Covering a molecule with small reduced density matrices: 9 electrons in 7 orbitals of CH₃S···CH₃···H with C1 1.85 Å from S and 3.25 Å from H10

The reacting complex CH₃S···CH₃···H, with C1 1.85 Å from S and 3.25 Å from H10, in a straight line. Bond lengths in Å: C1–H3 1.08. We keep 9 electrons in 7 localized ROHF/cc-pVDZ orbitals of the doublet, and freeze the other 26. Filled in the mean field: 1 = sp(S), 2 = σ(C1–H3), 3 = σ(C1–S), 4 = p(S). Half filled: 5 = s(H10). Empty: 6 = σ*(C1–S), 7 = σ*(C1–H3).

H = Σ h_pq E_pq + ½ Σ (pq|rs)(E_pq E_rs − δ_qr E_ps), where E_pq = a_p†a_q + b_p†b_q, and a and b annihilate up and down electrons. Our bounds are for this finite model, defined by these rounded integrals, with h_pq = h_qp, (pq|rs) = (qp|rs) = (rs|pq) and all others zero. Repulsion integrals under 8 were replaced by their mean field. All energies are in millihartree.
h11 = −3281, h22 = −3166, h33 = −3582, h44 = −2961, h55 = −1507, h66 = −2861, h77 = −2276, h12 = 35, h13 = −216, h14 = −17, h15 = −2, h16 = 173, h17 = 7, h23 = −137, h24 = −51, h25 = 6, h26 = −102, h27 = −235, h34 = −27, h35 = −2, h36 = 43, h37 = −39, h47 = 12, h57 = 3, h67 = −32
(11|11) = 576, (11|22) = 204, (11|33) = 362, (11|44) = 458, (11|55) = 98, (11|66) = 372, (11|77) = 205, (22|22) = 700, (22|33) = 381, (22|44) = 229, (22|55) = 170, (22|66) = 386, (22|77) = 634, (33|33) = 601, (33|44) = 384, (33|55) = 131, (33|66) = 515, (33|77) = 383, (44|44) = 468, (44|55) = 103, (44|66) = 366, (44|77) = 228, (55|55) = 626, (55|66) = 134, (55|77) = 167, (66|66) = 496, (66|77) = 390, (77|77) = 628
(13|13) = 22, (14|14) = 85, (16|16) = 44, (23|23) = 15, (26|26) = 20, (27|27) = 152, (34|34) = 24, (36|36) = 127, (37|37) = 15, (46|46) = 18, (67|67) = 20
(11|16) = 21, (11|17) = 10, (11|26) = 17, (11|27) = 22, (11|36) = −93, (11|47) = −16, (22|12) = −8, (22|14) = 9, (22|16) = −36, (22|17) = −9, (22|23) = 16, (22|24) = −8, (22|25) = −8, (22|34) = 13, (22|36) = 107, (22|37) = 24, (22|47) = 17, (22|67) = 8, (33|12) = −8, (33|13) = 38, (33|16) = −61, (33|23) = 23, (33|24) = 11, (33|26) = 26, (33|27) = 79, (33|35) = 10, (33|36) = 30, (44|13) = 18, (44|16) = −11, (44|26) = 16, (44|27) = 22, (44|36) = −76, (44|47) = −14, (55|16) = −8, (55|26) = −9, (55|35) = −8, (55|36) = 21, (55|56) = 14, (66|13) = 18, (66|16) = −37, (66|23) = 16, (66|26) = 17, (66|27) = 87, (66|35) = 8, (66|36) = 43, (77|16) = −36, (77|17) = −8, (77|23) = 10, (77|34) = 8, (77|36) = 112, (77|37) = 17, (77|47) = 18
(13|16) = −28, (13|36) = −14, (14|34) = 20, (14|46) = −16, (16|27) = −10, (16|36) = −9, (23|26) = 16, (23|27) = 9, (23|36) = 9, (23|37) = 12, (23|67) = 13, (26|37) = 12, (26|67) = 17, (27|36) = 43, (27|67) = −8, (34|46) = −18, (36|47) = 10, (37|67) = 16

We want to raise a lower bound on the energy E of the lowest doublet by treating small clusters of orbitals exactly. Which clusters should they be, and how much does it matter that they agree where they overlap? The variational 2-RDM (two-electron reduced density matrix) lower bound, or bootstrap, is a semidefinite program. Its unknowns are the one- and two-body moments (expectation values), and it minimizes ⟨H⟩ under conditions that the true state meets. The moments that it finds, the minimizer, need not be those of any state. They can be taken real, and averaged over spin rotations. For an open shell, averaging over rotations makes the program smaller but the bound weaker. We start with the sum rules ⟨N⟩ = 9, ⟨E_pq N⟩ = 9⟨E_pq⟩ and ⟨S²⟩ = ¾, and with ⟨O†O⟩ ≥ 0 for every O that removes two electrons (the P condition), adds two (Q) or moves one (G). At each step we try several further conditions, and keep the cheapest that gains at least three quarters as much as the best.

For orbital 1, say, n1 = E11, m1 = 2 − n1, q1 = n1 − 1, S1 is its spin, and z1, s1 and d1 project on zero, single and double occupation. A configuration lists the number of electrons in each orbital. The upper bound comes from a trial state, here the lowest doublet eigenvector, at −16389.771. Its main configurations, with their weights rounded down, are 2222100 97.8%, 2202120 0.99%, 2022102 0.74%, 2112111 0.16%, 1212120 0.09%, 0222120 0.07%. Numbers are computed in floating point unless they are called proved. Proved bounds are rounded outwards. Unproved energies and gains can be off by 1 in their last digit, as we round them so that they add up. Working uses the printed numbers, an expectation value given without working uses the unrounded moments, and a 0 may be a small number rounded.

Step 1. P, Q and G give −16391.056, which leaves a gap of 1.285. We show a few of the moments, rounded, in units of 10⁻⁴. We mostly pick ones that differ a lot from the trial state's, or that a test below depends on.
moment | meaning | trial state | minimizer
d6 | σ*(C1–S) doubly occupied | 122 | 131
z2 | σ(C1–H3) empty | 77 | 84
S2·S7 | spin correlation of σ(C1–H3) and σ*(C1–H3) | −9 | −8
S3·S5 | spin correlation of σ(C1–S) and s(H10) | 0 | 48
S5·S6 | spin correlation of s(H10) and σ*(C1–S) | 0 | −69
E63² | a pair from σ(C1–S) to σ*(C1–S) | −1987 | −2042
E72² | a pair from σ(C1–H3) to σ*(C1–H3) | −1728 | −1786
Against the trial state, the minimizer changes the terms of H that move no electrons by +1.53. Among the others, it saves most on moving a pair from σ(C1–H3) to σ*(C1–H3) (−0.88), then a pair from σ(C1–S) to σ*(C1–S) (−0.69), then a pair from σ(C1–H3) to σ*(C1–S) (−0.30).

Erdahl's T1 condition is ⟨O†O + OO†⟩ ≥ 0 for any sum O of products of three annihilators. The three-body terms cancel. T2 is like T1, but for products of a creator followed by two annihilators. The negative eigenvalues of the whole T1 matrix, over spin orbitals, add up to −466 in those units, with most weight on products of the orbitals 356 (29%), 257 (23%), 267 (8%) and 237 (6%). Those of T2 add up to −2176, led by 6†56 (10%), 5†36 (7%), 3†35 (5%) and 7†57 (5%).

To find the numbered tests, we scan thousands of simple inequalities at the minimizer, and pick a few that it breaks, favouring short ones with a large estimated gain.

(1) W = 3 S2·S7 + 2 S2·S3 vanishes unless σ(C1–H3) has an unpaired electron. If only orbital 7 has one too, W ≥ −9/4, and if only 3 has, W ≥ −3/2. If both have, W is 5/4 in the quartet and −5/4 ± ½√7 in the doublets. So, rounding down, W ≥ −(21/8) s2.
⟨(21/8) s2 + 3 S2·S7 + 2 S2·S3⟩ = (21/8)(11) + 3(−8) + 2(−7) ≈ −9.1, which is impossible. The trial state gives 5.5.

(2) An odd number of electrons in s(H10) leaves a net spin. With Y = q5 and T = S5 + 2 S6, Y + 2Tz is odd, so its square is at least 1, and averaging over rotations gives 3Y² + 4T² ≥ 3.
⟨Y²⟩ = ⟨1 − s5⟩ = 10000 − 9994 = 6
⟨T²⟩ = ⟨¾ s5 + 3 s6 + 4 S5·S6⟩ = ¾(9994) + 3(13) + 4(−69) = 7258.5
⟨3Y² + 4T² − 3⟩ = 3(6) + 4(7258.5) − 30000 = −948, which is impossible. The trial state gives 243.

We can ask that a few orbitals have a positive reduced density matrix, with only the electron numbers and spins that the other orbitals can complete. Its higher moments are new unknowns, shared with any other condition on those orbitals.
A condition's cost is its number of Lagrange multipliers: one for an equation or inequality, and r(r + 1)/2 for each spin block with r rows, which makes 3724 for P, Q and G. Its least eigenvalue is that of its matrix at the current minimizer, in the moments' units, with a row for each distinct product of operators. Its gain is the rise in the bound when we add it and solve again. A density matrix has a row for each allowed state. Higher moments are chosen to make the least eigenvalue as large as possible, even where kept conditions share them.
We rank the small sets of orbitals by an estimate of their gain, and try the leading ones and a few others.
condition | cost | least eigenvalue | gain
density matrix of {5,6} | 15 | −9.8 | 0.007
density matrix of {2,3,7} | 104 | −0.55 | 0.309
density matrix of {2,4,7} | 104 | −0.34 | 0.100
density matrix of {2,6,7} | 104 | −0.59 | 0.327
We keep the density matrix of {2,6,7}, and the gap falls to 0.958.

T2′ extends T2 by letting each of its two squares add its own single annihilators, on any of the same orbitals, to O. Braces limit O to some orbitals. Doublet or quartet limits O to that spin. Three-positivity is ⟨O†O⟩ ≥ 0 for every O with terms of degree one and three, with the three-body moments as new unknowns.
How much of that density matrix was needed? Each of these follows from it, and is tried in its place.
condition | cost | least eigenvalue | gain | part of its gain
T1 on {2,6,7} | 37 | −4.3 | 0.104 | 32%
quartet T2 on {2,6,7} | 45 | −3.3 | 0.052 | 16%
density matrices of {2,6}, {2,7} and {6,7} | 45 | −1.4 | 0.013 | 4%
T2′ on {2,6,7} | 606 | −6.2 | 0.138 | 42%
T1 on {2,6,7} plus T2′ on {2,6,7} | 643 | – | 0.140 | 43%
three-positivity on {2,6,7} | 1094 | −5.2 | 0.321 | 98%

Step 2. The unit is now 10⁻⁵.
moment | meaning | trial state | minimizer
d7 | σ*(C1–H3) doubly occupied | 763 | 821
S3·S5 | spin correlation of σ(C1–S) and s(H10) | 0 | 399
S3·S7 | spin correlation of σ(C1–S) and σ*(C1–H3) | 40 | 58
S5·S6 | spin correlation of s(H10) and σ*(C1–S) | 0 | −697
E72² | a pair from σ(C1–H3) to σ*(C1–H3) | −17283 | −17723

(3) An odd number of electrons in σ(C1–S), s(H10) and σ*(C1–S) leaves a net spin. With Y = m3 + q5 − n6 and T = S3 − S5 − S6, Y + 2Tz is odd, so 3Y² + 4T² ≥ 3.
⟨Y²⟩ = ⟨1 + m3 + n6 + 2 z3 − s5 + 2 d6 + 2 m3q5 − 2 m3n6 − 2 q5n6⟩ = 100000 + 2379 + 2718 + 2(1056) − 99913 + 2(1277) + 2(29) − 2(4589) − 2(110) = 510
⟨T²⟩ = ⟨¾ s3 + ¾ s5 + ¾ s6 − 2 S3·S5 − 2 S3·S6 + 2 S5·S6⟩ = ¾(267) + ¾(99913) + ¾(164) − 2(399) − 2(−102) + 2(−697) = 73270
⟨3Y² + 4T² − 3⟩ = 3(510) + 4(73270) − 300000 = −5390, which is impossible. The trial state gives 3992.

(4) The spin of σ(C1–S) can couple to σ*(C1–H3) only while that holds one electron, and S3·S7 is −¾ in a singlet and ¼ in a triplet. So S3·S7 ≤ ¼ s7.
⟨¼ s7 − S3·S7⟩ = ¼(163) − 58 = −17.25, which is impossible. The trial state gives 9.6.

An independent density matrix keeps its higher moments to itself, which matters only if it has two or more orbitals in common with another.
condition | cost | least eigenvalue | gain if independent | gain
density matrix of {3,7} | 15 | −9.3 | – | 0.010
density matrix of {2,3,6} | 104 | −3.4 | 0.098 | 0.158
density matrix of {2,3,7} | 104 | −3.9 | 0.137 | 0.140
density matrix of {2,4,7} | 104 | −2.4 | 0.024 | 0.035
density matrix of {3,5,6} | 104 | −42 | – | 0.026
density matrix of {3,6,7} | 104 | −2.6 | 0.044 | 0.091
We keep the density matrix of {2,3,6}, and the gap falls to 0.800.

Step 3. The unit is now 10⁻⁴.
moment | meaning | trial state | minimizer
d7 | σ*(C1–H3) doubly occupied | 76 | 81
S3·S5 | spin correlation of σ(C1–S) and s(H10) | 0 | 47
S5·S6 | spin correlation of s(H10) and σ*(C1–S) | 0 | −85
S5·S7 | spin correlation of s(H10) and σ*(C1–H3) | 0 | 32
E72² | a pair from σ(C1–H3) to σ*(C1–H3) | −1728 | −1759

The negative eigenvalues of T1 add up to −382, led by 356 (33%), 257 (22%), 267 (8%) and 237 (7%). Those of T2 add up to −1811, led by 6†56 (11%), 5†36 (9%), 3†35 (6%) and 7†57 (5%).

(5) The spin of s(H10) can couple to σ*(C1–H3) only while that holds one electron. So S5·S7 ≤ ¼ s7.
⟨¼ s7 − S5·S7⟩ = ¼(16) − 32 = −28, which is impossible. The trial state gives 4.9.

condition | cost | least eigenvalue | gain if independent | gain
density matrix of {5,7} | 15 | −14 | – | 0.006
density matrix of {1,3,7} | 104 | −0.46 | – | 0.048
density matrix of {2,3,4} | 104 | −0.08 | 0.003 | 0.004
density matrix of {2,3,7} | 104 | −0.36 | 0.051 | 0.068
density matrix of {3,5,7} | 104 | −5.2 | – | 0.051
density matrix of {3,6,7} | 104 | −0.36 | 0.045 | 0.060
We keep the density matrix of {2,3,7}, and the gap falls to 0.732.

Step 4.
moment | meaning | trial state | minimizer
z3 | σ(C1–S) empty | 101 | 106
S3·S5 | spin correlation of σ(C1–S) and s(H10) | 0 | 42
S5·S6 | spin correlation of s(H10) and σ*(C1–S) | 0 | −87
E63² | a pair from σ(C1–S) to σ*(C1–S) | −1987 | −2016
E72² | a pair from σ(C1–H3) to σ*(C1–H3) | −1728 | −1755
Against the trial state, the minimizer changes the terms of H that move no electrons by +1.49. Among the others, it saves most on moving a pair from σ(C1–H3) to σ*(C1–H3) (−0.41), then a pair from σ(C1–S) to σ*(C1–S) (−0.37), then two electrons from σ(C1–S) and p(S) to σ*(C1–S) and σ*(C1–H3) (−0.29).

(6) The spin of s(H10) can couple to σ(C1–S) only while that holds one electron. So S3·S5 ≤ ¼ s3.
⟨¼ s3 − S3·S5⟩ = ¼(27) − 42 ≈ −35, which is impossible. The trial state gives 7.3.

condition | cost | least eigenvalue | gain if independent | gain
density matrix of {3,5} | 15 | −18 | – | 0.003
density matrix of {1,4,6} | 104 | 0 | – | 0.000
density matrix of {2,5,6} | 104 | −3.0 | 0.043 | 0.048
density matrix of {3,5,6} | 104 | −4.5 | 0.040 | 0.041
density matrix of {3,5,7} | 104 | −4.5 | 0.012 | 0.013
density matrix of {3,6,7} | 104 | −0.02 | 0.005 | 0.024
density matrix of {5,6,7} | 104 | −4.3 | 0.029 | 0.031
We keep the density matrix of {2,5,6}, and the gap falls to 0.684.

In one more step we solve with 6 conditions, but the one that we would keep narrows the gap by only 3%. We stop without it.

These four additions cost 416. Leaving out each addition in turn would lose 0.155, 0.086, 0.079 and 0.048. For comparison, P, Q and G would leave 0.464 with the density matrices of all triples at a cost of 3640, or 0.216 with all of T1 at a cost of 6958, or 0.006 with all of T2′ at a cost of 74781.

For the member of the multiplet with Sz = S, which S₊ annihilates, instead of the average over rotations, P, Q and G alone would cost 10675 and leave an energy gap of 1.177.

For the conditions that we kept, the Lagrange multipliers write H as a constant plus terms with nonnegative expectation values (a sum-of-squares certificate, too long to print). Rounding them and the trial state, checking in exact arithmetic and rounding the result outwards proves −16390.455 ≤ E ≤ −16389.771.
Evaluating the certificate in the trial state shows where the remaining gap is, rounded so as to add up: 0.066 in P, 0.089 in Q, 0.325 in G, 0.084 in the density matrix of {2,6,7}, 0.063 in the density matrix of {2,3,6}, 0.041 in the density matrix of {2,3,7} and 0.016 in the density matrix of {2,5,6}.